The magnetization curve of the spin-½ Heisenberg chain with bond pattern J, J, J′, J′

Each cell n ∈ ℤ has spins aₙ, bₙ, cₙ and dₙ of length ½ (ħ = 1), and

H = H₀ − h Sᶻ_total, with H₀ = Σₙ [aₙ·bₙ + bₙ·cₙ + 0.5 (cₙ·dₙ + dₙ·aₙ₊₁)].

Bound M, the ground state's Sᶻ per cell, for h ≥ 0.

Bounds on energies, M and h are rounded outwards (lower ones down, upper ones up). Widths come from the printed bounds.

Let e(h) be the ground-state energy per cell. At h = 1.4, the translates of

K = a₂·b₂ + 0.48 b₁·c₁ + 0.52 b₂·c₂ + 0.4 c₁·d₁ + 0.1 c₂·d₂ + 0.5 d₁·a₂ − 1.4 aᶻ₂ − 0.38 bᶻ₁ − 1.02 bᶻ₂ − 0.86 cᶻ₁ − 0.54 cᶻ₂ − 1.36 dᶻ₁ − 0.04 dᶻ₂

add up to H. The lowest sectors of K begin at −2.260 for total Sᶻ = ½ (35 states), −2.2678 for 3/2 (21), −2.260 for 5/2 (7) and −2.05 for 7/2 (1). So e(1.4) ≥ −2.2678.

Below, L ≤ e comes in the same way from clusters of up to eleven spins, with optimized weights. These are separate certificates, which are not printed, and L(1.4) = −2.2655 improves on the bound from K. A matrix-product state with ⟨H₀⟩ ≤ ε and magnetization m (both rounded safely) gives e ≤ U = ε − hm, rounded up. Reversing all spins shows that M ≥ 0 for h > 0. A ground state at h is a trial state at h′, so (h′ − h)M ≤ U(h) − L(h′), and the best h′ on each side gives the last column. A cluster certificate proves M = 2 for h > 1.641.

h | ε | m | U | L | proved M
0 | −1.3506 | 0 | −1.3506 | −1.366 | within ±0.16
0.2 | −1.3351 | 0.1515 | −1.3654 | −1.382 | 0 to 0.31
0.4 | −1.2812 | 0.3293 | −1.4129 | −1.426 | 0.15 to 0.50
0.6 | −1.1582 | 0.5716 | −1.5011 | −1.512 | 0.37 to 0.83
0.8 | −0.86544 | 1 | −1.66544 | −1.66605 | 0.76 to 1.01
1 | −0.86544 | 1 | −1.86544 | −1.8656 | 0.9969 to 1.0002
1.2 | −0.86544 | 1 | −2.06544 | −2.06549 | 0.9992 to 1.0003
1.4 | −0.86544 | 1 | −2.26544 | −2.2655 | 0.999 to 1.019
1.6 | −0.3962 | 1.2946 | −2.4675 | −2.4692 | 1.01 to 1.92
1.8 | 0.75 | 2 | −2.85 | −2.85 | 2

The trial energy −0.86544 − h exceeds L(0.8) by at most 0.00061 and L(1.4) by at most 0.00006, so 1 − 0.00061/(h − 0.8) ≤ M ≤ 1 + 0.00006/(1.4 − h) in between. For 0.95 ≤ h ≤ 1.25, this keeps M within 0.9959 to 1.0004, where 1 is 1/2 of saturation. The trial state at h = 0.8 has, averaged over n, ⟨aᶻₙ⟩ = 0.289, ⟨bᶻₙ⟩ = −0.059, ⟨cᶻₙ⟩ = 0.289, ⟨dᶻₙ⟩ = 0.481, ⟨aₙ·bₙ⟩ = −0.478, ⟨bₙ·cₙ⟩ = −0.478, ⟨cₙ·dₙ⟩ = 0.091 and ⟨dₙ·aₙ₊₁⟩ = 0.091.

At h = 1.2, the rows 1 and 1.4 give (−1.8656 + 2.06544)/0.2 ≤ M ≤ (−2.06544 + 2.2655)/0.2. That interval depends on the cluster (a run of sites in the order a₁, b₁, c₁, d₁, a₂, …) as follows. The row b₁…d₂ beats the −2.2678 of K on the same cluster, because K has simple weights in place of the optimal ones.

best of up to three clusters of each length, by the sum of both L | L(1) | L(1.4) | M(1.2) | width, as a part of saturation | time
a₁…a₂ | −1.882 | −2.2703 | 0.91 to 1.03 | 6.0% | 0.05 s
c₁…d₂ | −1.8666 | −2.2672 | 0.994 to 1.009 | 0.75% | 0.08 s
b₁…d₂ | −1.8666 | −2.26608 | 0.9942 to 1.0032 | 0.45% | 0.1 s
b₁…a₃ | −1.8665 | −2.26608 | 0.9947 to 1.0032 | 0.43% | 0.2 s
a₁…a₃ | −1.86586 | −2.26566 | 0.9979 to 1.0011 | 0.16% | 0.4 s
c₁…d₃ | −1.86563 | −2.26557 | 0.9990 to 1.0007 | 0.085% | 0.8 s
first table (up to 11 spins) | −1.8656 | −2.2655 | 0.9992 to 1.0003 | 0.055% | 1 s

The rounded table can't prove an exactly flat plateau, but it limits how wide one can be. A state of magnetization M has ⟨H₀⟩ ≥ L + hM for every row of the first table. To be a ground state it must lie at or below every trial energy, which is possible only between the fields listed here for chosen values of M.

M | ⟨H₀⟩ ≥ | lowest h | highest h
0 | −1.366 | 0 | (−1.3351 + 1.366)/0.1515 ≤ 0.21
1 | −0.86549 | (−0.86549 + 1.1582)/(1 − 0.5716) ≥ 0.68 | (−0.3962 + 0.86549)/(1.2946 − 1) ≤ 1.60